The mixture A₂BC in a three-dimensional trap, with Gaussian forces

Two bosons A of mass 3, one particle B of mass 2 and one particle C of mass 3 move in ℝ³, each with p²/2m + ½mx² (ħ = ω = 1). A pair at distance r has V = exp(−r²) for AA, V = −4 exp(−r²) for AB, V = exp(−r²) for AC and V = exp(−r²) for BC. E is the ground-state energy.

Bounds, including those on the pairs' levels, are rounded outwards (lower ones down, upper ones up). The gap and percentages come from the printed numbers.

The total mass is 6 + 2 + 3 = 11. Post's identity makes H − 3/2 a sum of pair terms ½wp² + ½kr² + V, with k = mm′/11 and w = (m + m′)²/(11mm′). Bazley's projection certifies their levels.
pair | number | k | w | √(wk) | first order | level ≥
AA | 1 | 9/11 | 4/11 | 0.54545 | 0.8182 + 0.4648 | 1.2273
AB | 2 | 6/11 | 25/66 | 0.4545 | 0.6818 − 1.6114 | −1.6408
AC | 2 | 9/11 | 4/11 | 0.54545 | 0.8182 + 0.4648 | 1.2273
BC | 1 | 6/11 | 25/66 | 0.4545 | 0.6818 + 0.4028 | 1.0204
So E ≥ 1.5 + 1.2273 − 2 × 1.6408 + 2 × 1.2273 + 1.0204 = 2.9207.

The internal kinetic energy of A₂ can be reshared, since any normalized mix of pᵢ − P/N, pⱼ − P′/N′ and two species' relative momentum is conjugate to r, with P and P′ their total momenta. A share s from N bosons of total mass M gives like pairs w = 4s/M, and n unlike pairs √w = Σ√(s(N − 1)²/Mn) + √((M + M′)²/11MM′n). A gives 0.08 (was 6/11) to AA, 0.84 (was 2/11) to AB and 0.08 (was 3/11) to AC (0.60 s to optimize).
pair | w, rounded down | √(wk) | first order | level ≥
AA | 0.08 × 2/3 ≥ 0.053333 | 0.20889 | 0.3133 + 0.7110 | 0.9111
AB | [√(0.84 × 1/12) + √(8/33)]² ≥ 0.57295 | 0.5590 | 0.8385 − 1.3882 | −1.1954
AC | [√(0.08 × 1/12) + √(9/44)]² ≥ 0.28506 | 0.4829 | 0.7244 + 0.4987 | 1.1603
BC | 25/66 ≥ 0.37878 | 0.4545 | 0.6818 + 0.4028 | 1.0203
Now E ≥ 1.5 + 0.9111 − 2 × 1.1954 + 2 × 1.1603 + 1.0203 = 3.3612.

From above take exp(−½Σar²), with a = 0.77 for AA, 1.6 for AB, 0.55 for AC and 0.32 for BC. A pair has ⟨r²⟩ = (3/2)R and ⟨exp(−r²)⟩ = (1 + R)^(−3/2), where R is its resistance in a network of conductances a. Modes within A have stiffness 2 × 0.77 + 1 × 1.6 + 1 × 0.55 = 3.69. Energies are rounded up.
pair | R | (3/4)a(1/m + 1/m′) | (3/4)kR | ⟨V⟩ | all such pairs
AA | 2/3.69 ≈ 0.5420 | 0.3850 | 0.3326 | 0.5223 | 1.2399
AB | (1/2)/3.69 + 1/3.4479 ≈ 0.42553 | 1.0000 | 0.1741 | −2.3501 | −2.3520
AC | (1/2)/3.69 + 1/1.3909 ≈ 0.8545 | 0.2750 | 0.5244 | 0.3960 | 2.3908
BC | 1/1.1386 ≈ 0.87827 | 0.2000 | 0.3593 | 0.3885 | 0.9478
With the centre of mass, E ≤ 3.7265.

So 3.3612 ≤ E ≤ 3.7265. The gap 0.3653 is 5.7% of the trial state's Σ|⟨V⟩| = 6.40, and resharing closed 55% of Post's. Gaussians of the unrounded widths overshoot the reshared levels by totals of 0.0176 for AA, 0.0584 for AB, 0.0206 for AC and 0.0510 for BC, leaving 0.2177 for the trial state's extra kinetic energy and rounding. Attraction wins, as E is below the free 6.

Changing only AB gives:
V for AB | A's share to AB | Post | reshared | upper
4 exp(−r²) | 0.17 | 9.210 | 9.210 | 9.793
−2 exp(−r²) | 0.66 | 5.520 | 5.697 | 5.902
−8 exp(−r²) | 0.934 | −2.992 | −2.054 | −1.408